Two-electron density-matrix bounds for HSO⁻ with S–O at 2.3 Å, (8e, 6o)

The model geometry is Cs, with these bond lengths in Å: S–O 1.59; S–H 1.42. Angle: H–S–O 109°. From there S–O is set to 2.3 Å, the pieces moving rigidly. H is the Coulomb Hamiltonian of 8 electrons in the 6 natural orbitals of a ¹A′ CASSCF/cc-pVDZ solution, with 9 inner orbitals (7 a′, 2 a″) kept full. This finite model is defined by its integrals in double precision, and its lower bounds say nothing about the continuum.

Orbitals (Cs labels; main atomic weights; outer means beyond the valence shells):
1 (a′): O 2s
2 (a″): O 2pπ
3 (a′): O 2p
4 (a′): σ(S–O); S 3p 63%, O 2p 33%
5 (a′): σ*(S–O); O 2p 66%, S 3p 30%
6 (a′): outer O p

The determinant Φ with occupations |222200⟩ lies at −472.8263 hartree. E is H's lowest singlet eigenvalue, in millihartree (mEh) from there, and −E will be called the correlation energy. How closely does each positivity condition bound E, and what does it forbid?

Energy bounds are rounded outwards (lower ones down, upper ones up). The gaps and percentages that follow come from the printed numbers, and are rounded down where marked ≥.

⟨H⟩ is linear in the one- and two-electron density matrices (the moments), so its minimum under conditions that every state obeys is a lower bound, here certified in interval arithmetic. The minimizing moments are called the optimum. With annihilators a, occupations n = a†a and their total N, ⟨B†B⟩ ≥ 0 for any linear combination B of monomials aa (D), a†a† (Q) or a†a (G). For aaa (T1) or a†aa (T2), the three-electron terms cancel in ⟨B†B + BB†⟩ ≥ 0. The moments are spin-invariant, and obey the sum rules ⟨X(N − 8)⟩ = ⟨XS_z⟩ = 0 for X = 1 or a†a. So the 8 electrons form 10 singlet and 18 triplet pairs, and the 4 holes 3 and 3. The 237 distinct moments fill blocks of these sizes.
operators | A′ | A″
D, Q, spin 0 | 16 | 5
D, Q, spin 1 | 10 | 5
G, spin 0 | 26 | 10
G, spin 1 | 26 | 10
T1, spin 1/2 | 45 | 25
T1, spin 3/2 | 10 | 10
T2, spin 1/2 | 140 | 76
T2, spin 3/2 | 55 | 35

H couples Φ by V = 165 mEh to a function with occupations |222020⟩ that lies Δ = 572 above it, so those two alone reach about Δ/2 − √(V² + Δ²/4) = −44. Full CI (65 ¹A′ functions) gives a state Ψ with the leading weights |222200⟩ 0.924, |222020⟩ 0.057, |221111⟩ 0.0056, |220202⟩ 0.0038, |202220⟩ 0.0036, |220220⟩ 0.0025 and occupations 1.996, 1.993, 1.980, 1.878, 0.138, 0.016. Ψ proves E ≤ −72.7540 and is numerically exact, so a lower bound's gap to that is its own slack. Among cheaper upper bounds, CISD (31 functions) gives −69.4 and CISDT (53 functions) gives −71.48.

In the ladder, Pauli caps each spin orbital at one electron. An eigenvalue is the least value of a condition's mean square over B with coefficients of norm 1, and the last column has those below −10⁻⁵ of the next two conditions, at each optimum.
conditions | E ≥ | gap | gap over −E | seconds | eigenvalues
D | −3950 | 3877.246 | 5329% | 0.02 | Q −2.6, G −9.6
D+Pauli | −3070 | 2997.246 | 4120% | 0.02 | Q −1.0, G −5.6
DQ | −173.5 | 100.746 | 138% | 0.03 | G −0.31, T1 −0.14
DG | −131.2 | 58.446 | 80% | 0.05 | Q −0.28, T1 −0.28
DQG | −75.04 | 2.286 | 3.1% | 0.08 | T1 −0.0033, T2 −0.0057
DQG+T1 | −73.784 | 1.030 | 1.4% | 0.1 | T2 −0.0022
DQG+T2 | −72.7996 | 0.0456 | 0.063% | 0.6 | –
DQG+T1+T2 | −72.7996 | 0.0456 | 0.063% | 0.6 | –

D alone lets orbital 1 [O 2s] hold 3.53 electrons, and Pauli closes 23% of the D gap.

The D+Pauli optimum violates Q, for example on orbitals 1 [O 2s] and 3 [O 2p]. For B = a†₁↑a†₃↑, B†B = (1−n₁↑)(1−n₃↑) = 1 − n₁↑ − n₃↑ + n₁↑n₃↑ has the rounded mean 0.000 in Ψ, but −0.720 in that optimum. In all, Q closes 97% of the D+Pauli gap. Imposing this inequality alone gives E ≥ −2992, or 2.7% of the gain from Q. All of Q on these 2 orbitals gives E ≥ −2594, or 16% of that gain.

The DQ optimum violates G, for example on orbitals 3 [O 2p], 4 [σ(S–O)], 5 [σ*(S–O)] and 6 [outer O p]. Take B₁ = a†₅↓a₄↓, B₂ = a†₄↑a₅↑ and B₃ = a†₃↑a₆↑.
rounded mean of | Ψ | DQ
B₁†B₁ = n₄↓(1−n₅↓) = n₄↓ − n₄↓n₅↓ | 0.931 | 0.873
B₂†B₂ = (1−n₄↑)n₅↑ = n₅↑ − n₄↑n₅↑ | 0.061 | 0.093
B₃†B₃ = (1−n₃↑)n₆↑ = n₆↑ − n₃↑n₆↑ | 0.008 | 0.048
B₁†B₂ = a†₄↓a₅↓a†₄↑a₅↑ = a†₄↑a†₄↓a₅↓a₅↑ | −0.230 | −0.265
B₁†B₃ = a†₄↓a₅↓a†₃↑a₆↑ = −a†₃↑a†₄↓a₆↑a₅↓ | −0.040 | −0.201
B₂†B₃ = a†₅↑a₄↑a†₃↑a₆↑ = −a†₃↑a†₅↑a₆↑a₄↑ | 0.012 | −0.010
For B = B₁ + 2B₂ + 2B₃, the last column gives ⟨B†B⟩ = 0.873 + 4×0.093 + 4×0.048 − 4×0.265 − 4×0.201 − 8×0.010 = −0.507, against 0.223 in Ψ. In all, G closes 98% of the DQ gap. Imposing this 3×3 block alone gives E ≥ −156.1, or 18% of the gain from G. All of G on these 4 orbitals gives E ≥ −80.01, or 95% of that gain.

The DG optimum violates Q, for example on orbitals 2 [O 2pπ] and 3 [O 2p]. For B = a†₂↑a†₃↑, B†B = (1−n₂↑)(1−n₃↑) = 1 − n₂↑ − n₃↑ + n₂↑n₃↑ has the rounded mean 0.000 in Ψ, but −0.064 in that optimum. In all, Q closes 96% of the DG gap. Imposing this inequality alone gives E ≥ −124.5, or 12% of the gain from Q. All of Q on these 2 orbitals gives E ≥ −120.6, or 19% of that gain.

The DQG optimum violates T1, for example on orbitals 4 [σ(S–O)], 5 [σ*(S–O)] and 6 [outer O p]. Take B₁ = a₆↑a₅↑a₄↓ and B₂ = a₆↓a₅↑a₄↑ (braces are anticommutators).
rounded mean of | Ψ | DQG
{B₁†, B₁} = n₄↓n₅↑n₆↑ + (1−n₄↓)(1−n₅↑)(1−n₆↑) = 1 − n₄↓ − n₅↑ − n₆↑ + n₄↓n₅↑ + n₄↓n₆↑ + n₅↑n₆↑ | 0.0024 | 0.0007
{B₂†, B₂} = n₄↑n₅↑n₆↓ + (1−n₄↑)(1−n₅↑)(1−n₆↓) | 0.0002 | 0.0004
{B₁†, B₂} = [n₅↑ + (1−n₅↑)]a†₄↓a†₆↑a₆↓a₄↑ = a†₄↓a†₆↑a₆↓a₄↑ | 0.0004 | 0.0018
In the last column the cross term's size exceeds the Cauchy–Schwarz limit √(0.0007×0.0004) = 0.0005. For B = B₁ − B₂, ⟨B†B + BB†⟩ = 0.0007 + 0.0004 − 2×0.0018 = −0.0025, against 0.0018 in Ψ. In all, T1 closes 55% of the DQG gap. Imposing this 2×2 block alone gives E ≥ −74.94, or 8.0% of the gain from T1. All of T1 on these 3 orbitals gives E ≥ −74.93, or 8.8% of that gain.

The DQG optimum violates T2, for example on orbitals 3 [O 2p], 4 [σ(S–O)] and 6 [outer O p]. Take B₁ = a†₄↓a₄↑a₃↑ and B₂ = a†₆↓a₆↑a₃↑.
rounded mean of | Ψ | DQG
{B₁†, B₁} = n₃↑n₄↑(1−n₄↓) + (1−n₃↑)(1−n₄↑)n₄↓ = n₄↓ + n₃↑n₄↑ − n₃↑n₄↓ − n₄↑n₄↓ | 0.0023 | 0.0001
{B₂†, B₂} = n₃↑n₆↑(1−n₆↓) + (1−n₃↑)(1−n₆↑)n₆↓ | 0.0001 | −0.0004
{B₁†, B₂} = [n₃↑ + (1−n₃↑)]a†₄↑a†₆↓a₆↑a₄↓ = a†₄↑a†₆↓a₆↑a₄↓ | 0.0004 | 0.0018
The last column's −0.0004 for B₂ is already impossible, and the cross term makes it worse. For B = B₁ − B₂, ⟨B†B + BB†⟩ = 0.0001 − 0.0004 − 2×0.0018 = −0.0039, against 0.0016 in Ψ. In all, T2 closes 98% of the DQG gap. Imposing this 2×2 block alone gives E ≥ −74.713, or 15% of the gain from T2. All of T2 on these 3 orbitals gives E ≥ −74.677, or 16% of that gain.

The DQG+T1 optimum violates T2, for example on orbitals 2 [O 2pπ] and 6 [outer O p]. For B = a†₂↓a₆↓a₂↑, {B†, B} = n₂↑(1−n₂↓)n₆↓ + (1−n₂↑)n₂↓(1−n₆↓) = n₂↓ − n₂↑n₂↓ + n₂↑n₆↓ − n₂↓n₆↓ has the rounded mean 0.0000 in Ψ, but −0.0002 in that optimum. In all, T2 closes 96% of the DQG+T1 gap. Imposing this inequality alone gives E ≥ −73.772, or 1.2% of the gain from T2. All of T2 on these 2 orbitals gives E ≥ −73.750, or 3.5% of that gain.

The optima's moments, here and above, are uncertified. In this selection, n with no arrow counts both spins, and S is an orbital's spin.
rounded mean of | Ψ | DQG+T1+T2 | DQG+T1 | DQG | DQ
n₁ | 1.996 | 1.996 | 1.996 | 1.995 | 1.995
n₂ | 1.993 | 1.992 | 1.990 | 1.992 | 1.964
n₃ | 1.980 | 1.980 | 1.978 | 1.976 | 1.879
n₄ | 1.878 | 1.878 | 1.876 | 1.875 | 1.813
n₅ | 0.138 | 0.138 | 0.144 | 0.144 | 0.254
n₆ | 0.016 | 0.016 | 0.016 | 0.018 | 0.096
a†₅↑a†₅↓a₄↓a₄↑ | −0.230 | −0.230 | −0.233 | −0.235 | −0.265
a†₆↑a†₆↓a₃↓a₃↑ | −0.064 | −0.065 | −0.065 | −0.071 | −0.224
a†₅↑a†₅↓a₂↓a₂↑ | −0.058 | −0.059 | −0.065 | −0.058 | −0.082
S₃·S₆ | −0.005 | −0.005 | −0.005 | −0.005 | −0.001
S₄·S₅ | −0.004 | −0.004 | −0.004 | −0.003 | −0.006

So −72.7996 ≤ E ≤ −72.7540. CISD provably holds at least 69.4/75.04 ≥ 92.4% of the correlation energy by DQG, and 69.4/72.7996 ≥ 95.3% by DQG+T1+T2.